Ground-state bootstrap of coupled anharmonic modes

On the whole of ℝ³, with ħ = 1, H = ½(p_x² + p_y² + p_z²) + V and
  V = 0.25x⁴ − 0.5y² + y⁴ − 2z² + z⁴ − 0.5x²y² + 0.5x²yz + 0.1xy²z + 0.25yz.
Bound the ground energy E₀ on both sides.

Bounds, including derived ones, are rounded outwards (lower ones down, upper ones up). Widths, growth factors and percentages come from the printed numbers, and keep two significant digits.

The ground state is invariant under (x, y, z) → (−x, −y, −z). The partial derivatives of V are
  V_x = x³ − xy² + xyz + 0.1y²z
  V_y = −x²y + 0.5x²z + 0.2xyz + 4y³ − y + 0.25z
  V_z = 0.5x²y + 0.1xy² + 4z³ + 0.25y − 4z
Stationarity, ⟨[H, O]⟩ = 0, gives
  O = xp_x: ⟨p_x²⟩ = ⟨x⁴⟩ − ⟨x²y²⟩ + ⟨x²yz⟩ + 0.1⟨xy²z⟩
  O = yp_y: ⟨p_y²⟩ = −⟨x²y²⟩ + 0.5⟨x²yz⟩ + 0.2⟨xy²z⟩ + 4⟨y⁴⟩ − ⟨y²⟩ + 0.25⟨yz⟩
  O = zp_z: ⟨p_z²⟩ = 0.5⟨x²yz⟩ + 0.1⟨xy²z⟩ + 4⟨z⁴⟩ + 0.25⟨yz⟩ − 4⟨z²⟩
  O = xp_y − yp_x: −2⟨x³y⟩ + 0.5⟨x³z⟩ + 0.2⟨x²yz⟩ + 5⟨xy³⟩ − ⟨xy²z⟩ − 0.1⟨y³z⟩ − ⟨xy⟩ + 0.25⟨xz⟩ = 0
  O = xp_z − zp_x: 0.5⟨x³y⟩ − ⟨x³z⟩ + 0.1⟨x²y²⟩ + ⟨xy²z⟩ − ⟨xyz²⟩ + 4⟨xz³⟩ − 0.1⟨y²z²⟩ + 0.25⟨xy⟩ − 4⟨xz⟩ = 0
So E₀ = ⟨ε⟩, with ε = 0.75x⁴ − 1.5x²y² + 1.5x²yz + 0.3xy²z + 3y⁴ + 3z⁴ − y² + 0.5yz − 4z².

Every state has ⟨O†O⟩ ≥ 0, and the ground state also has ⟨O†[H, O]⟩ ≥ 0, as O cannot lower its energy. For O = ∂_x + W, with a polynomial W, these are ⟨P⟩ ≥ 0 and ⟨N⟩ ≥ 0, where
  P = xV_x + W² − W_x, N = ½V_xx − 2WV_x + 0.5|∇W|², and likewise in the other variables.

From below:
  O = ∂_x + 0.3x − 0.1y + 0.1z: P₁ = x⁴ − x²y² + x²yz + 0.1xy²z + 0.09x² − 0.06xy + 0.06xz + 0.01y² − 0.02yz + 0.01z² − 0.3
  O = ∂_y − 0.1x + 0.8y + 0.5z: P₂ = −x²y² + 0.5x²yz + 0.2xy²z + 4y⁴ + 0.01x² − 0.16xy − 0.1xz − 0.36y² + 1.05yz + 0.25z² − 0.8
  O = ∂_z + 0.1x + 0.5y + 0.8z: P₃ = 0.5x²yz + 0.1xy²z + 4z⁴ + 0.01x² + 0.1xy + 0.16xz + 0.25y² + 1.05yz − 3.36z² − 0.8
  ε − 0.5P₁ − 0.5P₂ − 0.5P₃ = 0.25x⁴ − 0.5x²y² + 0.5x²yz + 0.1xy²z + y⁴ + z⁴ − 0.055x² + 0.06xy − 0.06xz − 0.95y² − 0.54yz − 2.45z² + 0.95
This equals −1.4 + vᵀGv, where the positive pivots of G's Gaussian elimination show that it is a sum of squares:
  v = (z², yz, y², xz, xy, x², 1), G = [1, 0, −0.122, 0, −0.0178, −0.032, −1.225; 0, 0.244, 0, 0.0178, 0.0111, 0.192, −0.27; −0.122, 0, 1, 0.0389, 0, −0.281, −0.475; 0, 0.0178, 0.0389, 0.064, 0.058, 0, −0.03; −0.0178, 0.0111, 0, 0.058, 0.062, 0, 0.03; −0.032, 0.192, −0.281, 0, 0, 0.25, −0.0275; −1.225, −0.27, −0.475, −0.03, 0.03, −0.0275, 2.35], pivots ≈ 1.0, 0.24, 0.99, 0.061, 0.0075, 0.0082, 0.047
Hence E₀ ≥ −1.4.

From above:
  O = ∂_x + 2.7x − 0.07z: N₄ = −5.4x⁴ + 0.14x³z + 5.4x²y² − 5.4x²yz − 0.68xy²z + 0.14xyz² + 0.014y²z² + 1.5x² − 0.5y² + 0.5yz + 3.64745
  O = ∂_y + 4.1y − 0.07z: N₅ = 8.2x²y² − 4.24x²yz + 0.07x²z² − 1.64xy²z + 0.028xyz² − 32.8y⁴ + 0.56y³z − 0.5x² + 0.1xz + 14.2y² − 2.19yz + 0.035z² + 7.90745
  O = ∂_z − 0.07x − 0.07y + 2.8z: N₆ = 0.07x³y + 0.084x²y² − 2.8x²yz + 0.014xy³ − 0.56xy²z + 0.56xz³ + 0.56yz³ − 22.4z⁴ + 0.035xy − 0.56xz + 0.035y² − 1.96yz + 28.4z² + 1.9249
  −ε − 0.16N₄ − 0.1N₅ − 0.14N₆ = 0.114x⁴ − 0.0098x³y − 0.0224x³z − 0.19576x²y² + 0.18x²yz − 0.007x²z² − 0.00196xy³ + 0.0512xy²z − 0.0252xyz² − 0.0784xz³ + 0.28y⁴ − 0.056y³z − 0.00224y²z² − 0.0784yz³ + 0.136z⁴ − 0.19x² − 0.0049xy + 0.0684xz − 0.3449y² − 0.0866yz + 0.0205z² − 1.643823
This equals −2.54 + vᵀGv:
  v = (z², yz, y², xz, xy, x², 1), G = [0.136, −0.0392, −0.046, −0.0392, −0.007, −0.032, 0.01025; −0.0392, 0.08976, −0.028, −0.0056, −0.001, 0.064, −0.0433; −0.046, −0.028, 0.28, 0.0266, −0.00098, −0.11, −0.17245; −0.0392, −0.0056, 0.0266, 0.057, 0.026, −0.0112, 0.0342; −0.007, −0.001, −0.00098, 0.026, 0.02424, −0.0049, −0.00245; −0.032, 0.064, −0.11, −0.0112, −0.0049, 0.114, −0.095; 0.01025, −0.0433, −0.17245, 0.0342, −0.00245, −0.095, 0.896177], pivots ≈ 0.14, 0.078, 0.24, 0.042, 0.011, 0.032, 0.048
Hence E₀ ≤ 2.54.

Give weight 1 to x, y and z and weight 2 to each momentum. Both conditions, for all O up to a total weight, and stationarity, for products of two such O, form a semidefinite program in the moments. Its least and greatest ⟨H⟩ bound E₀, and its duals are checked exactly. The width between the bounds is relative to the zero-point energy, E₀ − min V ≈ 2.89.

constraints | free moments | lower | upper | width | seconds
⟨V⟩ with position moments only | 21 | −2.2143 | none | — | 0.02
weight 2, without ⟨O†[H, O]⟩ ≥ 0 | 18 | −1.31 | none | — | 0.04
weight 2 (13 operators) | 18 | −1.31 | 2.00 | 1.1 | 0.05
weight 3 (32 operators) | 52 | 0.624 | 1.13 | 0.18 | 0.3
weight 4 (71 operators) | 109 | 0.6788 | 0.79 | 0.038 | 3
weight 5 (140 operators) | 225 | 0.680283 | 0.6826 | 8.0×10⁻⁴ | 51

Trial states give E₀ ≤ 0.724 (Hartree product) and E₀ ≤ 0.680320 (24 oscillator states a variable). The bootstrap's upper bound passes the first at weight 5.

With constraints left out at weight 4, each bound's distance from the opposite end of the best interval, [0.680283, 0.680320], grows by the factor in brackets:

restriction | lower | upper
no O above weight 2 mixes variables | 0.40 (×180) | 1.29 (×5.6)
no O above weight 2 mixes three variables | 0.6763 (×2.6) | 0.82 (×1.3)
⟨O†[H, O]⟩ ≥ 0 only to weight 3, stationarity kept | 0.624 (×37) | 1.13 (×4.1)
⟨O†O⟩ only to weight 3 | 0.628 (×34) | 0.99 (×2.8)
no O of weight 4 acts on y | 0.669 (×7.4) | 0.93 (×2.3)

The same constraints bound other means. The further columns are uncertified.

mean of | certified at weight 4 | a loose optimum at weight 2, without ⟨O†[H, O]⟩ ≥ 0 | Hartree product state
x² | [0.556, 0.610] | 2.77 | 0.51
y² | [0.374, 0.405] | 1.49 | 0.35
z² | [0.56, 0.68] | 1.51 | 0.58
xy | [0.010, 0.044] | 1.16 | 0 within 10⁻⁴
yz | [−0.167, −0.098] | −1.12 | 0 within 10⁻⁴
xz | [−0.068, −0.010] | −1.17 | 0 within 10⁻⁴
x⁴ | [0.83, 0.99] | 9.46 | 0.69
p_x² | [0.469, 0.493] | 0.14 | 0.51

The variance of x is at least 0.556, so the dipole sum rule makes its polarizability at least 4 × 0.556² ≥ 1.236. A Gaussian with variances 0.48, 0.32 and 0.44 gives E₀ ≤ 0.880, above the best upper bound by 6.9% of the zero-point energy. The harmonic approximation min V + ½Σω, with min V ≈ −2.214 and ω ≈ 1.32, 3.97, 4.49, gives 2.676, which is provably too high.